Ground state of a quantum tree with five Dirichlet ends

The wires are AB, BC, CD, CF, DE, DG, FH, FI, HK, AO, AO, BO, EO, EO of length 1; HJ of length 2. On each, the Hamiltonian is −d²/dx². At an end marked O, ψ = 0. At the vertices A to K, ψ is continuous and its outgoing slopes add up to zero. Bound the lowest level λ₁.

Bounds are rounded outwards (lower ones down, upper ones up), and the tabulated energies are rounded up. Gaps come from the printed bounds.

The total length is 16, and cutting CF, DG, FH, FI, HJ or HK would isolate a part from O, so rearrangement onto an interval with one free end gives λ₁ ≥ π²/1024 ≥ 0.00963.

The torsion function w solves −w″ = 1. Its vertex values, named after the vertices, obey Σ(own − neighbour's)/ℓ = Σℓ/2, summed over a vertex's wires, of lengths ℓ:

6A − 2B = 3
−2A + 6B − 2C = 3
−2B + 6C − 2D − 2F = 3
−2C + 6D − 2E − 2G = 3
−2D + 6E = 3
−2C + 6F − 2H − 2I = 3
−2D + 2G = 1
−2F + 5H − J − 2K = 4
−2F + 2I = 1
−H + J = 2
−2H + 2K = 1

So (A, B, C, D, E, F, G, H, I, J, K) = (154, 339, 740, 567, 230, 1191, 608, 1478, 1232, 1642, 1519)/82.

wire | ℓ | w, with x from the first end | maximum | ∫w | ∫w²
AB | 1 | 77/41 + 113x/41 − x²/2 | 4.134 at B | 3.09 | 10.0
BC | 1 | 339/82 + 221x/41 − x²/2 | 370/41 at C | 6.66 | 46.4
CD | 1 | 370/41 − 66x/41 − x²/2 | 370/41 at C | 8.05 | 65.2
CF | 1 | 370/41 + 6x − x²/2 | 14.52 at F | 11.86 | 143.1
DE | 1 | 567/82 − 148x/41 − x²/2 | 6.915 at D | 4.94 | 25.8
DG | 1 | 567/82 + x − x²/2 | 304/41 at G | 7.25 | 52.6
FH | 1 | 1191/82 + 4x − x²/2 | 739/41 at H | 16.36 | 268.6
FI | 1 | 1191/82 + x − x²/2 | 616/41 at I | 14.86 | 220.8
HJ | 2 | 739/41 + 2x − x²/2 | 821/41 at J | 38.72 | 750.2
HK | 1 | 739/41 + x − x²/2 | 18.52 at K | 18.36 | 337.0
AO | 1 | 77/41 − 113x/82 − x²/2 | 77/41 at A | 1.02 | 1.3
AO | 1 | 77/41 − 113x/82 − x²/2 | 77/41 at A | 1.02 | 1.3
BO | 1 | 339/82 − 149x/41 − x²/2 | 4.134 at B | 2.15 | 6.0
EO | 1 | 115/41 − 189x/82 − x²/2 | 115/41 at E | 1.49 | 2.9
EO | 1 | 115/41 − 189x/82 − x²/2 | 115/41 at E | 1.49 | 2.9

For a positive function, the least value of −w″/w is a lower bound (Barta), so λ₁ ≥ 1/max w ≥ 0.04993. As a trial state, w gives λ₁ ≤ ∫w/∫w² ≈ 137.3/1934, at most 0.07100.

A bound on λ₂ comes from the trace of the Green function. Between vertices it is the inverse R of the conductance matrix, and 41R has the lower triangle

A: 16
B: 7 21
C: 5 15 40
D: 3 9 24 39
E: 1 3 8 13 18
F: 5 15 40 24 8 81
G: 3 9 24 39 13 24 80
H: 5 15 40 24 8 81 24 122
I: 5 15 40 24 8 81 24 81 122
J: 5 15 40 24 8 81 24 122 81 204
K: 5 15 40 24 8 81 24 122 81 122 163

Setting ψ = 0 at all vertices lowers no level, and reduces Σ1/λₙ by T = Σℓ(Rᵤᵤ + Rᵤᵥ + Rᵥᵥ)/3 = (44 + 76 + 103 + 161 + 70 + 158 + 284 + 284 + 896 + 407 + 16 + 16 + 21 + 18 + 18)/123 = 2572/123. It leaves the lowest levels π²/4 and π². So 1/λ₁ ≤ T + 4/π², or λ₁ ≥ 0.04691, and 1/λ₂ ≤ T + 5/π² − 1/0.07100, or λ₂ ≥ 0.136.

With more digits, the energy of w is 137.309/1934.12 ≈ 0.070993, and its variance is 16/1934.12 − 0.070993² ≈ 0.0032325. Temple's bound is 0.070993 − 0.0032325/(0.136 − 0.070993), so λ₁ ≥ 0.02126, no better than Barta's 0.04993. Each further step solves −v″ = w and replaces w by v. The table gives its energy and variance, and Temple's bound both with λ₂ ≥ 0.136 and with λ₂ ≥ 0.408, which an exact count of levels proves.

step | upper | variance | lower, with 0.136 | with 0.408 | smaller gap/upper | time so far
1 | 0.07100 | 0.0032325 | 0.02126 | 0.06140 | 14% | <1 ms
2 | 0.0668442 | 3.3×10⁻⁵ | 0.066367 | 0.066747 | 0.15% | 2 ms
3 | 0.06675593 | 8.14×10⁻⁷ | 0.0667441 | 0.0667535 | 0.0036% | 4 ms
4 | 0.066753623 | 2.15×10⁻⁸ | 0.066753312 | 0.066753559 | 9.6×10⁻⁵% | 6 ms